Zero-point energy of ClPS with the exact kinetic energy

In ClPS, let ρ₁ and ρ₂ be the vectors from the central P to Cl and S, in units of 2.099 and 1.904 Å, and θ the angle between them. Put uᵢ = 1/|ρᵢ|, zᵢ = 1 − uᵢ and d = cos θ + 0.348. With the commonest isotopes and the centre of mass removed, in cm⁻¹,

H = −0.1094∇₁² − 0.1454∇₂² − (0.3515∇₁ + 0.3875∇₂)² + V₁ + V₂ + (0.1094u₁² + 0.1454u₂²)(126000d² − 2000d³) + W,
V₁ = 213000z₁² − 316000z₁³ + 20000000z₁⁶,
V₂ = 452000z₂² − 526000z₂³ + 10000000z₂⁶,
W = 82000z₁z₂ − 4900z₁u₁d − 16000z₂u₂d.

The potential was fitted to B3LYP/def2-TZVPP gradients near equilibrium, except for the sixth powers, which were added to keep each Vᵢ above most of its quadratic term. The rounded numbers define H. Bound the lowest of its levels E₀ ≤ E₁ ≤ … with zero angular momentum. All claims are about this model, not about experiment.

Bounds, including any figure marked "at least", are rounded outwards (lower ones down, upper ones up), and the coefficients of inequalities in the safe direction. Gaps and percentages come from the printed bounds.

Three steps lead to a solvable operator below H. The term with the sum of gradients is the central P atom's kinetic energy, which is nonnegative and is dropped. By Sturm's theorem V₁ ≥ 175000z₁² and V₂ ≥ 358000z₂². And completing squares, 82000z₁z₂ ≥ −36800z₁² − 45700z₂², −4900z₁u₁d ≥ −2500z₁² − 22000·0.1094u₁²d² and −16000z₂u₂d ≥ −20100z₂² − 22000·0.1454u₂²d².

At zero angular momentum ψ depends only on the lengths ρᵢ and on c = cos θ, and on ρ₁ρ₂ψ each −∇ᵢ² acts as −∂²/∂ρᵢ² + uᵢ²L², with L² = −∂_c(1 − c²)∂_c. What is left therefore separates, since both bonds see the same angular operator L² + 104000d² − 2000d³. Its lowest levels λ are at least 301.47, 904.74 and 1506.59, as found in Legendre polynomials with the potential among high degrees replaced by its minimum.

Each bond is then a Kratzer problem k(−∂²/∂ρ² + λu²) + Dz², with levels D(1 − g/n²) for g = D/k and n = v + ½ + √(g + λ + ¼), v = 0, 1, …. For P–Cl, k = 0.1094 and D = 175000 − 36800 − 2500 = 135700, so g ≈ 1240400 and the lowest has n − √g ≈ 0.635446 and an energy of at least 154.71. For P–S, k = 0.1454 and D = 358000 − 45700 − 20100 = 292200, so g ≈ 2009630 and the lowest has n − √g ≈ 0.606414 and an energy of at least 249.82. Adding the two bonds' energies at the same λ, for quanta (v₁, v₂, angular), gives E₀ ≥ 404.53 from (0, 0, 0), E₁ ≥ 557.95 from (0, 0, 1), E₂ ≥ 647.47 from (1, 0, 0) and E₃ ≥ 710.89 from (0, 0, 2) (400 ms).

That bound on E₀ is 293 under the best upper bound below, or 42% of E₀. In the best trial state below (uncertified), the central atom's kinetic energy accounts for 167 of it, the lowered stretching curves for 57 and the cross terms for 50; the other 19 is gained by relaxing the state.

Temple's inequality needs a bound on E₁ above E₀ ≈ 697.5, and 557.95 is below it. Call the separable operator H₀. The levels of H₀ + t(H − H₀) rise with t, so a lower bound at one t holds at all larger t, and for H. If at some t a level's Ritz value is under the known bound on the next, Lehmann's method bounds that level and all lower ones from below. Starting from the separable state (1, 0, 1), with 520 functions (29 s):

t | known | Ritz value of the level beneath, at this t | new bounds
0.14 | E₄ ≥ 800.71 | 786.7 | E₃ ≥ 786.7
0.24 | E₃ ≥ 786.7 | 772.7 | E₂ ≥ 772.6
0.52 | E₂ ≥ 772.6 | 760.7 | E₁ ≥ 760.7

Now take ρ₁^957.4 exp(−956ρ₁) ρ₂^1238.1 exp(−1237ρ₂) (1 − cos θ)^144(1 + cos θ)^69 times a polynomial in ρ₁, ρ₂ and cos θ. All integrals are rational multiples of its norm (4.4 s). The Ritz energy ε is an upper bound, and with E₁ ≥ 760.7 and the variance σ², Temple's lower bound is ε − σ²/(760.7 − ε), provided that the denominator is positive.

degree | functions | ε | σ² | Temple's bound | gap/E₀
0 | 1 | 719.6 | 18620 | 266.5 | 65%
2 | 10 | 699.0 | 2051 | 665.7 | 4.8%
4 | 35 | 697.7 | 192.7 | 694.5 | 0.46%
6 | 84 | 697.53 | 15.40 | 697.28 | 0.036%
8 | 165 | 697.521 | 1.105 | 697.502 | 0.0027%
10 | 286 | 697.5198 | 0.07481 | 697.5185 | 0.00019%

So 697.5185 ≤ E₀ ≤ 697.5198 for ClPS. The harmonic frequencies of this H are 724.33, 450.47 and 223.74, and half their sum, 699.27, is too high by at least 1.7. The best state has ⟨z₁⟩ = 0.00214, ⟨z₂⟩ = 0.00147 and ⟨d⟩ = 0.00022, uncertified.

Gaps and ratios use the printed bounds unless stated. Intermediate decimals and uncertified values are each rounded from full precision, but the half sum and the gain from relaxing use the printed ones. The final lower bound is the row of degree 10.